A quantum dot of 15 unit cubes in three layers

Layer 1:
· · A ·
· · B C
D E F G
H · · ·

Layer 2:
· · · ·
· · I ·
J K L M
· · · ·

Layer 3:
· · · ·
· · N ·
· · O ·
· · · ·

Layers are stacked along z, with x to the right and y up the page. Bound the lowest eigenvalue λ of the continuum −∇² in the union of A to O, with ψ = 0 on its surface. Is the seven-point finite-difference eigenvalue a bound here?

Bounds are rounded outwards (lower ones down, upper ones up). Gaps come from the printed bounds.

Enlarging the dot lowers λ, so the enclosing 4×4×3 box gives λ ≥ π²(1/16 + 1/16 + 1/9) ≥ 2.330. The ball of the same volume 15, with a radius just under 1.5300, lies lower too (Faber–Krahn), so λ ≥ π²/1.5300² ≥ 4.216. Along a wall-to-wall chord of length ℓ, the kinetic energy is at least π²/ℓ² per unit probability. Summed over the axis-parallel chords through a point, 1/ℓ² is 1/16 + 1/9 + 1/9 = 41/144 in F; 1/16 + 1/9 + 1/4 = 61/144 in L; 1/9 + 1/9 + 1/4 = 17/36 in B; 1/16 + 1/4 + 1/4 = 9/16 in D and G; 1/16 + 1/4 + 1 = 21/16 in E, J, K and M; 1/9 + 1/4 + 1 = 49/36 in I, N and O; and no less in A, C and H. So λ ≥ 41π²/144 ≥ 2.810.

A plane section, which costs at least its own lowest level (certified separately), can replace two of the chords. Each cube then pays for its section and for the chord normal to it.

normal | sections and their lower bounds | a cheapest cube | λ ≥
x | ABFILNO 3.47; CGM, DHJ 9.58; EK 12.33 | F: 3.47 + π²/16 | 4.08
y | DEFGJKLMO 2.88; BCIN 9.35; A, H 19.73 | F: 2.88 + π²/9 | 3.97
z | ABCDEFGH 4.47; IJKLM 8.03; NO 12.33 | B: 4.47 + π²/9 | 5.56

The inscribed 4×1×2 box DEFGJKLM gives λ ≤ 21π²/16 ≤ 12.96. A better trial state mixes the normalized ground states of three boxes, each extended by zero: u₁ on DEFGJKLM (4×1×2, level 12.96), u₂ on BFILNO (1×2×3, level 13.44) and u₃ on BCFG (2×2×1, level 14.81). Where they overlap, (∫uᵢuⱼ, ∫∇uᵢ·∇uⱼ) is (0.281, 1.18) for u₁u₂; (0.216, 1.21) for u₁u₃; (0.214, 1.30) for u₂u₃. These are rounded to the safe side, and ψ = 10u₁ + 9u₂ + 5u₃ has ∫ψ² ≥ 297.44 and ∫|∇ψ|² ≤ 3205.29, so λ ≤ 10.78.

Hersch's method gives each shared face its own number p, and adds p∫ψ² over that face to the energy on one side and −p∫ψ² on the other, which changes nothing in total. Each cube then separates into intervals with these Robin coefficients at their ends (∞ at walls), and λ is at least the lowest cube's level. The table gives each interval's two coefficients and its ground state, with rounded constants and coordinates measured within the cube, and adds up the exact levels, each rounded down.

cube | x ends: ground state | y | z | level ≥
A | (∞, ∞): sin(πx) | (−3.3, ∞): sinh(3.29(1−y)) | (∞, ∞): sin(πz) | 9.86 − 10.83 + 9.86 = 8.89
B | (∞, 1.6): sin(2.20x) | (−0.8, 3.3): sinh(0.277(1−y) + 0.084) | (∞, 0.7): sin(1.92z) | 4.83 − 0.08 + 3.68 = 8.43
C | (−1.6, ∞): sinh(1.43(1−x)) | (−0.8, ∞): sin(0.759(1−y)) | (∞, ∞): sin(πz) | −2.04 + 0.57 + 9.86 = 8.39
D | (∞, −1.3): sinh(0.978x) | (3.3, ∞): sin(2.49(1−y)) | (∞, 0.5): sin(1.84z) | −0.96 + 6.22 + 3.37 = 8.63
E | (1.3, −1.8): cosh(1.82x + 0.90) | (∞, ∞): sin(πy) | (∞, −0.2): sin(1.43z) | −3.30 + 9.86 + 2.05 = 8.61
F | (1.8, 0.7): cos(1.38x − 0.92) | (∞, 0.8): sin(1.96y) | (∞, 0.1): sin(1.63z) | 1.91 + 3.83 + 2.66 = 8.40
G | (−0.7, ∞): sin(0.921(1−x)) | (∞, 0.8): sin(1.96y) | (∞, 0.8): sin(1.96z) | 0.84 + 3.83 + 3.83 = 8.50
H | (∞, ∞): sin(πx) | (∞, −3.3): sinh(3.29y) | (∞, ∞): sin(πz) | 9.86 − 10.83 + 9.86 = 8.89
I | (∞, ∞): sin(πx) | (−1.4, ∞): sinh(1.14(1−y)) | (−0.7, 1.6): sinh(0.412(1−z) + 0.26) | 9.86 − 1.31 − 0.17 = 8.38
J | (∞, −1.8): sinh(1.68x) | (∞, ∞): sin(πy) | (−0.5, ∞): sin(1.17(1−z)) | −2.82 + 9.86 + 1.35 = 8.39
K | (1.8, −2): cosh(2.00x + 1.5) | (∞, ∞): sin(πy) | (0.2, ∞): sin(1.69(1−z)) | −4.02 + 9.86 + 2.85 = 8.69
L | (2, 1.6): cos(1.65x − 0.88) | (∞, 1.4): sin(2.15y) | (−0.1, 2.3): sin(1.05(1−z) + 0.43) | 2.72 + 4.61 + 1.09 = 8.42
M | (−1.6, ∞): sinh(1.43(1−x)) | (∞, ∞): sin(πy) | (−0.8, ∞): sin(0.759(1−z)) | −2.04 + 9.86 + 0.57 = 8.39
N | (∞, ∞): sin(πx) | (−0.8, ∞): sin(0.759(1−y)) | (−1.6, ∞): sinh(1.43(1−z)) | 9.86 + 0.57 − 2.04 = 8.39
O | (∞, ∞): sin(πx) | (∞, 0.8): sin(1.96y) | (−2.3, ∞): sinh(2.25(1−z)) | 9.86 + 3.83 − 5.06 = 8.63

Hence λ ≥ 8.38, set by I, which beats the planes' 5.56. Subdividing tightens this. Each row below uses the optimal p on its grid for the lower bound, and Rayleigh–Ritz with piecewise triquadratic functions for the upper one. Graded parts grow as 1:3:5 from both ends.

parts per side | numbers p | functions | lower | upper | gap/upper | time
1 | 20 | 41 | 8.45 | 9.65 | 12% | 10 ms
2 equal | 260 | 603 | 8.66 | 9.44 | 8.3% | 40 ms
4 equal | 2480 | 6167 | 8.96 | 9.35 | 4.2% | 0.5 s
4 graded | 2480 | 6167 | 9.06 | 9.32 | 2.8% | 0.5 s
6 graded | 8820 | 22451 | 9.17 | 9.31 | 1.5% | 4.9 s

On a box, the seven-point Laplacian always underestimates λ. On this region it gives, in floating point:

spacing | inner points | eigenvalue | verdict
1/2 | 41 | 9.45 | too high
1/3 | 212 | 9.60 | too high
1/4 | 603 | 9.57 | too high
1/6 | 2405 | 9.49 | too high
1/8 | 6167 | 9.44 | too high

So it is not a lower bound here.